Which solvable potential comes closest to a rounded exponential well?

In the continuum in three dimensions, H = −∇² + V(r) (ħ = 1, mass ½), with V(r) = −15(1 + r)e^(−r). With n radial nodes, bound the levels (n = 0, ℓ = 0), (n = 0, ℓ = 1), (n = 1, ℓ = 0) and (n = 2, ℓ = 0) by pointwise comparison with solvable potentials. Errors, in brackets, are relative to the binding energy.

Bounds are rounded outwards (lower ones down, upper ones up). Errors and the gap come from the printed numbers.

Let U be V plus the centrifugal term. If U − W ≥ c everywhere, min–max puts each level above c plus W's level, and U − W ≤ c puts it below. Each c is proved in interval arithmetic, for rounded parameters. Only some of the forms tried are listed. On each side the last is the best, leaving aside any that barely improves on a simpler one. Errors are measured from the middle of the node count's interval.

For n = 0, ℓ = 0, U = −15(1 + r)e^(−r), and a validated node count gives −9.2069 < E < −9.2068.
- The Coulomb form, W = s(s − 1)/r² − b/r, has the level −b²/(2n + 2s)². With s = 1 and b = 2.75: W = −2.75/r and U − W ≥ −8.739, tightest at r ≈ 0.72. Adding −(2.75/2)² ≈ −1.891 gives E ≥ −10.63 (15%).
- The Pöschl–Teller form, W = α²s(s − 1)/sinh²(αr) − α²b(b + 1) sech²(αr), has the level −α²(b − s − 2n)² if b > s + 2n. With α = 0.65, s = 0.98 and b = 4.66: W = −0.008281/sinh²(0.65r) − 11.143691 sech²(0.65r) and U − W ≥ −3.5341, tightest at r ≈ 0.41 and 1.2. Adding −(0.65·3.68)² ≈ −5.7217 gives E ≥ −9.256 (0.53%).
- From below, the search found no gain from moving s away from 1 in the Coulomb form.
- The oscillator form, W = s(s − 1)/r² + b²r², has the level b(4n + 2s + 1). With s = 1 and b = 1.72: W = 2.9584r² and U − W ≤ −13.981, tightest at r ≈ 0.93. Adding 1.72·3 ≈ 5.160 gives E ≤ −8.82 (4.2%).
- Pöschl–Teller, with α = 0.53, s = 1 and b = 6.69: W = −14.45120949 sech²(0.53r) and U − W ≤ 0.018, tightest at r ≈ 0.91. Adding −(0.53·5.69)² ≈ −9.094 gives E ≤ −9.07 (1.5%).
- From above, the search found no gain from moving s away from 1 in the oscillator form.
The gap is 2.0%. This is how far the two best curves lie from U:
r | 0.23 | 0.49 | 0.86 | 1.3 | 1.9
probability inside r | 2% | 15% | 50% | 84% | 98%
Pöschl–Teller, below | 0.141 | 0.006 | 0.028 | 0.003 | 0.236
Pöschl–Teller, above | 0.439 | 0.191 | 0.004 | 0.126 | 0.520

For n = 0, ℓ = 1, U = −15(1 + r)e^(−r) + 2/r², and a validated node count gives −6.1921 < E < −6.1920.
- Coulomb, with s = 2 and b = 7.05: W = 2/r² − 7.05/r and U − W ≥ −4.083, tightest at r ≈ 1.1. Adding −(7.05/4)² ≈ −3.106 gives E ≥ −7.19 (16%).
- Pöschl–Teller, with α = 0.56, s = 1.94 and b = 5.73: W = 0.57188096/sinh²(0.56r) − 12.09332544 sech²(0.56r) and U − W ≥ −1.7195, tightest at r ≈ 1.6. Adding −(0.56·3.79)² ≈ −4.5046 gives E ≥ −6.225 (0.53%).
- Oscillator, with s = 2 and b = 1.41: W = 2/r² + 1.9881r² and U − W ≤ −12.76, tightest at r ≈ 1.3. Adding 1.41·5 ≈ 7.050 gives E ≤ −5.71 (7.8%).
- Pöschl–Teller, with α = 0.5, s = 2 and b = 6.94: W = 0.5/sinh²(0.5r) − 13.7759 sech²(0.5r) and U − W ≤ 0.025, tightest at r ≈ 1.3 and 10. Adding −(0.5·4.94)² ≈ −6.101 gives E ≤ −6.07 (2.0%).

For n = 1, ℓ = 0, U = −15(1 + r)e^(−r), and a validated node count gives −4.2686 < E < −4.2685.
- Coulomb, with s = 1 and b = 7.11: W = −7.11/r and U − W ≥ −4.03, tightest at r ≈ 1.1. Adding −(7.11/4)² ≈ −3.160 gives E ≥ −7.19 (68%).
- Pöschl–Teller, with α = 0.56, s = 0.98 and b = 5.97: W = −0.00614656/sinh²(0.56r) − 13.04917824 sech²(0.56r) and U − W ≥ −1.5518, tightest at r ≈ 0.34 and 2.1. Adding −(0.56·2.99)² ≈ −2.8036 gives E ≥ −4.356 (2.0%).
- Oscillator, with s = 1 and b = 1.14: W = 1.2996r² and U − W ≤ −11.148, tightest at r ≈ 1.8. Adding 1.14·7 ≈ 7.980 gives E ≤ −3.16 (26%).
- Pöschl–Teller, with α = 0.48, s = 1 and b = 7.18: W = −13.53194496 sech²(0.48r) and U − W ≤ 0.017, tightest at r ≈ 1.6 and ∞. Adding −(0.48·4.18)² ≈ −4.026 gives E ≤ −4.00 (6.3%).

For n = 2, ℓ = 0, U = −15(1 + r)e^(−r), and a validated node count gives −1.370 < E < −1.369.
- Pöschl–Teller, with α = 0.5, s = 0.97 and b = 7: W = −0.007275/sinh²(0.5r) − 14 sech²(0.5r) and U − W ≥ −0.46, tightest at r ≈ 0.35 and 3.2. Adding −(0.5·2.03)² ≈ −1.0302 gives E ≥ −1.50 (9.5%).
- Kratzer, with s = 3.03 and b = 19.9: W = 6.1509/r² − 19.9/r and U − W ≤ 3.221, tightest at r ≈ 0.71 and 4.1. Adding −(19.9/10.06)² ≈ −3.913 gives E ≤ −0.69 (50%).
- Pöschl–Teller, with α = 0.46, s = 1 and b = 7.32: W = −12.88694784 sech²(0.46r) and U − W ≤ 0.007, tightest at r ≈ 2.0 and ∞. Adding −(0.46·2.32)² ≈ −1.139 gives E ≤ −1.13 (17%).

By these comparisons, the step from (n = 0, ℓ = 1) up to (n = 1, ℓ = 0) is between 1.71 and 2.23, which proves their order.